Bazley's bounds for two electrons on a sphere

Two electrons on the surface of a sphere in ℝ³ have H = −½(∇₁² + ∇₂²) + V, with V = 1/r along the chord r, for unit radius. For a radius of 1 bohr the energy is E hartree. E is the lowest level of symmetry ¹D°, whose states are functions of r times (x₁y₂ − x₂y₁)(z₁ − z₂) + (x₁z₂ − x₂z₁)(y₁ − y₂).

Bounds are rounded outwards (lower ones down, upper ones up). Gaps and other percentages come from the printed numbers.

Write the state as f(r) times the free state with orbital momenta 1 and 2. On f, H = 4 + K + V, and means ⟨…⟩ have the weight r⁵(4 − r²) on [0, 2]. Here Krᵏ = ¼k(k + 8) rᵏ − k(k + 4) rᵏ⁻², so Kr² = −12 + 5r² and Kr⁴ = −32r² + 12r⁴. ⟨Krᵏ⟩ = 0 and ⟨r⟩ = 32/21 give ⟨r⁻¹⟩ = 24/35, ⟨r²⟩ = 12/5, ⟨r³⟩ = 128/33, ⟨r⁴⟩ = 32/5, ⟨r⁵⟩ = 1536/143, ⟨r⁶⟩ = 128/7, ⟨r⁷⟩ = 2048/65, ⟨r⁸⟩ = 384/7 and ⟨r⁹⟩ = 8192/85.

K has eigenfunctions f₀ = 1, f₁ = 1 − (5/12)r² and f₂ = 1 − r² + (7/32)r⁴, at 0, 5 and 12, and ⟨f₁²⟩ = ⟨1 − (5/6)r² + (25/144)r⁴⟩ = 1 − 2 + 10/9 = 1/9 and ⟨f₂²⟩ = ⟨1 − 2r² + (23/16)r⁴ − (7/16)r⁶ + (49/1024)r⁸⟩ = 1 − 24/5 + 46/5 − 8 + 21/8 = 1/40. If P projects on the first n, Schwarz's inequality gives Bazley's V ≥ P(PV⁻¹P)⁻¹P. K plus this smaller operator is an n × n matrix with all other levels untouched, so its levels are lower bounds. V⁻¹ = r needs
⟨f₀|r|f₀⟩ = ⟨r⟩ = 32/21
⟨f₀|r|f₁⟩ = ⟨r − (5/12)r³⟩ = 32/21 − 160/99 = −64/693
⟨f₁|r|f₁⟩ = ⟨r − (5/6)r³ + (25/144)r⁵⟩ = 32/21 − 320/99 + 800/429 = 128/819
⟨f₀|r|f₂⟩ = ⟨r − r³ + (7/32)r⁵⟩ = 32/21 − 128/33 + 336/143 = −16/3003
⟨f₁|r|f₂⟩ = ⟨r − (17/12)r³ + (61/96)r⁵ − (35/384)r⁷⟩ = 32/21 − 544/99 + 976/143 − 112/39 = −160/9009
⟨f₂|r|f₂⟩ = ⟨r − 2r³ + (23/16)r⁵ − (7/16)r⁷ + (49/1024)r⁹⟩ = 32/21 − 256/33 + 2208/143 − 896/65 + 392/85 = 2888/85085.
Normalized, V⁻¹ ≈ [[1.524, −0.2771, −0.03370], [−0.2771, 1.407, −0.3370], [−0.03370, −0.3370, 1.358]], which is inverted before rounding.
n = 1 gives the level 1/(32/21) ≈ 0.656 < 5, so E − 4 ≥ 0.656.
For n = 2, inverting and adding K gives [[0.681, 0.134], [0.134, 5.737]], with lowest eigenvalue 3.209 − √(2.528² + 0.134²) ≈ 0.677 < 12, so E − 4 ≥ 0.677.
For n = 3, inverting and adding K gives [[0.684, 0.148, 0.054], [0.148, 5.788, 0.199], [0.054, 0.199, 12.787]], with lowest eigenvalue 0.680 < 21, so E − 4 ≥ 0.679.

From above, ⟨1/r − (5/12)r⟩ = 24/35 − 40/63 = 16/315 and ⟨1/r − (5/6)r + (25/144)r³⟩ = 24/35 − 80/63 + 200/297 = 928/10395 give the Ritz matrix [[0.686, 0.152], [0.152, 5.803]], with lowest eigenvalue 3.2445 − √(2.5585² + 0.152²) ≈ 0.681. Here are the bounds on E − 4, with gaps relative to V's shift of this level, about 0.681.
n | lower | upper | gap
1 | 0.656 | 0.686 | 4.4%
2 | 0.6770 | 0.6812 | 0.62%
4 | 0.68047 | 0.68086 | 0.057%
8 | 0.680815 | 0.680840 | 0.0037%
16 | 0.6808379 | 0.6808392 | 0.00019%
32 | 0.680839064 | 0.680839111 | 6.9×10⁻⁶%
The last step divides the gap by 0.00019/(6.9×10⁻⁶) ≈ 28 ≈ 2^4.8, and 99% of the rest is the lower bound's, measured from the middle of the final enclosure. Even functions miss the cusp f′(0)/f(0) = 1/5. Inner projections and Rayleigh–Ritz on 6 powers of r, odd ones included (20 ms), give 0.68083911030 ≤ E − 4 ≤ 0.68083911041. Altogether 4.68083911030 ≤ E ≤ 4.68083911041.